Is there a gap in a qubit chain with the moves 0111 ↔ 1101 and 1011 ↔ 1110?

Each site of an infinite chain has the states |0⟩, |1⟩, and H = Σhᵢ, where hᵢ acts on 4 consecutive sites as P₁ + P₂ + P₃, with orthogonal projectors on
P₁: 2|0111⟩ − |1101⟩
P₂: 3|1011⟩ + |1110⟩
P₃: the span of |0001⟩, |0011⟩
Bound Δ, the infimum of the positive spectrum over all finite defects and domain walls between zero-energy states.

All bounds are rounded outwards (lower ones down, upper ones up). The percentage width comes from the printed bounds, as does the percentage after “at least”, which is rounded down.

The moves conserve the count N(1). Up to period 3, the repeating patterns on which no term acts are 0, 1, 01 and 001.

Upper bounds. H maps a finite defect in such patterns only to other shapes and positions of it, and any positive level among these is at least Δ (z is the Bloch phase per step, tried at ±1). A search of hundreds of defects for low levels gave these examples:
- …111 0 111… only hops, in steps of 2. On it 10H = 20 − z − z⁻¹. At z = 1 this is 9/5.
- …000 1 000… cannot move. On it H = 1.
- …001001 1 100100… and …010010 11 010010… form a closed class, which travels in steps of 3. On it 10H = [[19,−4+3z⁻¹], [−4+3z,11]]. At z = −1 the lowest level is (15 − √65)/10 ≤ 0.6938.
- …111 000… reaches more than 1000 shapes. Keeping 3, 10, 40, 200, 1000 of them, always adding the narrowest neighbour (widths up to 5, 8, 10, 13, 17), and minimizing ⟨H²⟩/⟨H⟩, which ignores zero modes, gives Δ ≤ 0.02381, 0.0232004, 0.0231998, 0.0231998, 0.0231998.

On 5 sites, h₁+h₂ splits the strings on which it acts into connected classes:
00001 (and 4 more with this spectrum): 1
00011: 2
00111 01101: [[9,−2], [−2,1]]/5, characteristic polynomial 5x² − 10x + 1, eigenvalues (5 − 2√5)/5, (5 + 2√5)/5
01011 01110 11010: [[9,3,0], [3,9,−4], [0,−4,2]]/10, characteristic polynomial x(25x² − 50x + 23), eigenvalues 0, (5 − √2)/5, (5 + √2)/5
01111 11011 11110: [[8,−4,0], [−4,11,3], [0,3,1]]/10, characteristic polynomial x(50x² − 100x + 41), eigenvalues 0, (10 − 3√2)/10, (10 + 3√2)/10
10110 11100: [[9,3], [3,1]]/10, eigenvalues 0, 1
10111 11101: [[17,−1], [−1,3]]/10, characteristic polynomial 2x² − 4x + 1, eigenvalues (2 − √2)/2, (2 + √2)/2

On 7 sites, h₁+h₂+h₃+h₄ has these lowest classes:
0001111 0011011 0011110 0110110 0111100 1101100 1111000: [[28,−4,0,0,0,0,0], [−4,21,3,0,0,0,0], [0,3,19,−4,0,0,0], [0,0,−4,11,3,0,0], [0,0,0,3,9,−4,0], [0,0,0,0,−4,11,3], [0,0,0,0,0,3,1]]/10, eigenvalues 0.000269, 0.510, 1.00, 1.48, …
0011111 0110111 0111101 1100111 1101101 1111001: [[18,−4,0,0,0,0], [−4,19,−1,0,0,0], [0,−1,11,0,−4,0], [0,0,0,18,−4,0], [0,0,−4,−4,13,3], [0,0,0,0,3,1]]/10, eigenvalues 0.0141, 0.773, 1.39, 1.48, …
0100111 0101101 0111001 1101001: [[18,−4,0,0], [−4,11,3,0], [0,3,9,−4], [0,0,−4,2]]/10, characteristic polynomial 250x⁴ − 1000x³ + 1235x² − 470x + 1, eigenvalues 0.00214, 0.746, 1.25, 2.00
0111111 1101111 1111011 1111110: [[8,−4,0,0], [−4,19,−1,0], [0,−1,12,3], [0,0,3,1]]/10, characteristic polynomial 100x⁴ − 400x³ + 489x² − 184x + 4, eigenvalues 0.0231, 0.669, 1.27, 2.04
1001011 1001110 1011010 1110010: [[9,3,0,0], [3,19,−4,0], [0,−4,11,3], [0,0,3,1]]/10, characteristic polynomial 500x⁴ − 2000x³ + 2420x² − 920x + 9, eigenvalues 0.0100, 0.782, 1.07, 2.13

Lower bounds. Let εₘ be the least nonzero level of m consecutive terms with open ends. Terms more than 3 apart commute, so their products are ≥ 0, and ‖h‖ ≤ 1. Squaring the block and adding its translates, as Knabe did, then gives Δ ≥ (mεₘ − 3²)/(m − 3), which no length below makes positive. More flexibly, a semidefinite program makes Σᵢⱼhᵢhⱼ/(m − |i − j|) − γΣhᵢ/m + Y⊗1 − 1⊗Y ≥ 0 on the block, where Y acts on the excited states of m − 1 terms, within each class of strings that they connect. Over all translates Y cancels and only distant products are missing, so H² ≥ γH and Δ ≥ γ.
m | largest matrix | εₘ ≥ | in the class of | unknowns in Y | γ | seconds
4 | 7 | 0.000268 | 0001111 | 73 | fails (≈ −0.049) | 0.08
5 | 10 | 0.000268 | 00001111 | 213 | 0.023103 | 0.7
6 | 20 | 0.000268 | 000001111 | 591 | 0.0231989 | 1
7 | 34 | 0.000268 | 0000001111 | – | not run | 0.2
8 | 52 | 0.000268 | 00000001111 | – | not run | 0.3
9 | 74 | 0.000268 | 000000001111 | – | not run | 0.6

What mattered at m = 6. Each version of that inequality is limited by a worst block state (uncertified), whose products at distance 0, 1, … add up to about the best γ, in units of its energy. With Y = 0 it has 7, 15, 35, 43, <1, ≈0% of its energy on successive terms, whereas Y forces equal shares.
version | % of its energy in the leading parts of h | products by distance | γ
Y = 0 | P₁: 50, P₃: 26, P₂: 24 | 1.000, −0.864, −0.373, −0.027, ≈0, ≈0 | none
no products beyond distance 3 | P₂: 52, P₁: 40, P₃: 8 | 1.000, −0.755, −0.293, 0.007 | none
full | P₂: 57, P₁: 43 | 1.0000, −0.7935, −0.1774, −0.0060, 0.0001, 0.0001 | 0.0231989

So 0.0231989 ≤ Δ ≤ 0.0231998, a width of 0.0039% of the upper bound. The level ε₉ ≤ 0.000269, with 38, 50, 11, 1, ≈0, ≈0, ≈0, ≈0, ≈0% of its energy on successive terms, lies at least 98% below Δ: the ends put it inside the bulk gap.